Young-diagram inequalities for an SU(3) strip with four sites, one triangle, one square and one pendant site per cell

For each n ∈ ℤ, the sites aₙ, bₙ, cₙ and dₙ have three states (colours), P swaps two sites, and

H = Σₙ [P(aₙ, bₙ) + P(aₙ, cₙ) + P(bₙ, cₙ) + P(aₙ, aₙ₊₁) + P(bₙ, bₙ₊₁) + P(cₙ, dₙ)].

Bound the ground-state energy per cell, e, in exact rationals.

Bounds and percentage ranges are rounded outwards (lower ends down, upper ends up), but values after ≈ are rounded to the nearest. The gap and percentages come from the printed bounds.

Averaged over n, let x = ⟨P(aₙ, bₙ)⟩, y = ⟨P(aₙ, cₙ) + P(bₙ, cₙ)⟩/2, z = ⟨P(aₙ, aₙ₊₁) + P(bₙ, bₙ₊₁)⟩/2 and u = ⟨P(cₙ, dₙ)⟩, so that e = x + 2y + 2z + u. A block here is two groups of sites, with one coupling inside each and one between them. The sum P(A) of all swaps in a group equals Σ(column − row) over the boxes of its Young diagram, which has at most three rows and is written by row lengths. The swaps across are P(A; B) = P(A ∪ B) − P(A) − P(B), and α⊗β → γ gives the diagrams of A, B and A ∪ B. A block's lowest level, averaged over its images under the lattice's symmetries, is a linear inequality on the means, and a linear program combines these.

Single bonds give x ≥ −1, y ≥ −1, z ≥ −1 and u ≥ −1, so e ≥ −1 − 2 − 2 − 1 = −6. Such blocks of three gain nothing in x, y, z and u alone.

Blocks of four sites:
- P(a₁, b₂; b₁, a₂) is least for [11]⊗[2] → [211], at −2 + 1 − 1 = −2, tied with [2]⊗[11] → [211] and [2]⊗[2] → [22], so x + z ≥ −1 (the last optimum had −2).
- P(a₁, c₂, a₃; a₂) is least for [21]⊗[1] → [211], at −2 − 0 = −2, so y + 2z ≥ −2 (was −3).
- P(a₁, b₁, d₁; c₁) is least for [21]⊗[1] → [211], at −2 − 0 = −2, so 2y + u ≥ −2 (was −3).
Then e = (x + z) + (1/2)(y + 2z) + (3/4)(2y + u) + (1/4)u ≥ −1 − 1 − 3/2 − 1/4 = −15/4 = −3.75. An optimal point is x = −1/4, y = −1/2, z = −3/4, u = −1.

Blocks of five sites:
- P(a₁, b₂, c₂, a₃; a₂) is least for [22]⊗[1] → [221], at −2 − 0 = −2, tied with [31]⊗[1] → [311], so x + y + 2z ≥ −2 (was −9/4).
Then e = (x + y + 2z) + (1/2)(2y + u) + (1/2)u ≥ −2 − 1 − 1/2 = −7/2 = −3.5. An optimal point is x = −1/2, y = −1/2, z = −1/2, u = −1. Such blocks of six gain nothing in x, y, z and u alone.

Bring in the uncoupled p = ⟨P(aₙ, dₙ₊₁) + P(bₙ, dₙ₊₁) + P(dₙ, aₙ₊₁) + P(dₙ, bₙ₊₁)⟩/4, q = ⟨P(aₙ, dₙ) + P(bₙ, dₙ)⟩/2, r = ⟨P(aₙ, cₙ₊₁) + P(bₙ, cₙ₊₁) + P(cₙ, aₙ₊₁) + P(cₙ, bₙ₊₁)⟩/4 and t = ⟨P(aₙ, aₙ₊₂) + P(bₙ, bₙ₊₂)⟩/2, which must cancel in the end:
- P(b₁, c₁, a₂, a₃; a₁) is least for [22]⊗[1] → [221], at −2 − 0 = −2, tied with [31]⊗[1] → [311], so x + y + z + t ≥ −2.
- P(a₁, b₁, c₁, d₁) is least in [211], at −1 − 2 + 1 = −2, so x + 2y + u + 2q ≥ −2.
- 3P(a₁, d₂, a₃; a₂, c₂) + P(a₁, d₂, a₃) + 3P(a₂, c₂) is least for [21]⊗[11] → [221], at 3(−2 − 0 + 1) + 0 + 3×(−1) = −6, tied with [21]⊗[2] → [221] and [3]⊗[11] → [311], so 3y + 6z + 3u + 2p + 3q + 6r + t ≥ −6.
- 3P(a₁, c₂, a₃; a₂) − P(a₁, c₂, a₃) is least for [21]⊗[1] → [211], at 3(−2 − 0) − 0 = −6, tied with [3]⊗[1] → [31], so 3y + 6z − 2r − t ≥ −6.
- 2P(b₁, d₁; c₁) − P(b₁, d₁) is least for [11]⊗[1] → [111], at 2(−3 + 1) − (−1) = −3, tied with [2]⊗[1] → [21], so 2y + 2u − q ≥ −3.
- −2P(a₁, a₃; d₂) + P(a₁, a₃) is least for [11]⊗[1] → [21], at −2(0 + 1) + (−1) = −3, tied with [2]⊗[1] → [3], so −4p + t ≥ −3.
Then e = (82/99)(x + y + 2z) + (2/99)(x + y + z + t) + (5/33)(x + 2y + u + 2q) + (4/297)(3y + 6z + 3u + 2p + 3q + 6r + t) + (4/99)(3y + 6z − 2r − t) + (34/99)(2y + 2u − q) + (4/33)u + (2/297)(−4p + t) ≥ −164/99 − 4/99 − 10/33 − 8/99 − 8/33 − 34/33 − 4/33 − 2/99 = −346/99 ≈ −3.4949. An optimal point is x = −1/33, y = −49/99, z = −73/99, u = −1, p = 56/99, q = 1/99, r = 41/99, t = −73/99.

All two-group blocks of up to six among nine consecutive sites (ordered a₁, b₁, c₁, d₁, a₂, …), with 18 unknowns, give e ≥ −38/11 ≈ −3.4545 from 8 inequalities, a separate certificate that is not printed. The uncoupled p, q, r and t were picked with hindsight, by trying subsets of the means in this program's certificate.

From above, take products of antisymmetrized blocks. A swap is −1 inside one, and between blocks its mean is the chance of equal colours. Periods of 1, 2 and 3 cells were searched.
- Single sites, repeated every two cells: give colour 1 to a₁, d₁, b₂, d₂, colour 2 to b₁, a₂ and colour 3 to c₁, c₂. Then x = 0, y = 0, z = 0 and u = 0, so e ≤ 0.
- Pairs, repeated every two cells: antisymmetrize a₁c₁ in colours {1, 2} and b₂c₂ in colours {1, 2}; give colour 3 to b₁, d₁, a₂, d₂. Then x = 0, y = (2×0 − 2×1)/4 = −1/2, z = 0 and u = 0, so e ≤ −1.
- Up to three sites, repeated every cell: antisymmetrize a₁b₁c₁ in a singlet; give colour 1 to d₁. Then x = −1, y = −1, z = 1/3 and u = 1/3, so e ≤ −2.

Numerically, weighted clusters of 9 sites certify e ≥ −3.195 (0.6 s for the best cluster tried), and a matrix-product state of bond dimension 32 certifies e ≤ −2.772 (5 s). The gap between the rational bounds −38/11 (from all two-group blocks) and −2 is 1.455, about 30% of the best upper bound's depth below the infinite-temperature energy of 2. By the numerical bounds, the rational lower bound's own error is 17 to 47% of that gap.

The matrix-product state has x = −0.700, y = −0.736, z = −0.099, u = −0.402, p = 0.304, q = 0.471, r = 0.323 and t = 0.381 (uncertified).

With coupling J on the u bonds, e = x + 2y + 2z + Ju. Leaving out the uncoupled pairs, the inequalities above give:

J | optimal x, y, z, u | e ≥
0 to 1/2 | −1, −1, 0, 0 | −3
1/2 to 4 | −1/2, −1/2, −1/2, −1 | −5/2 − J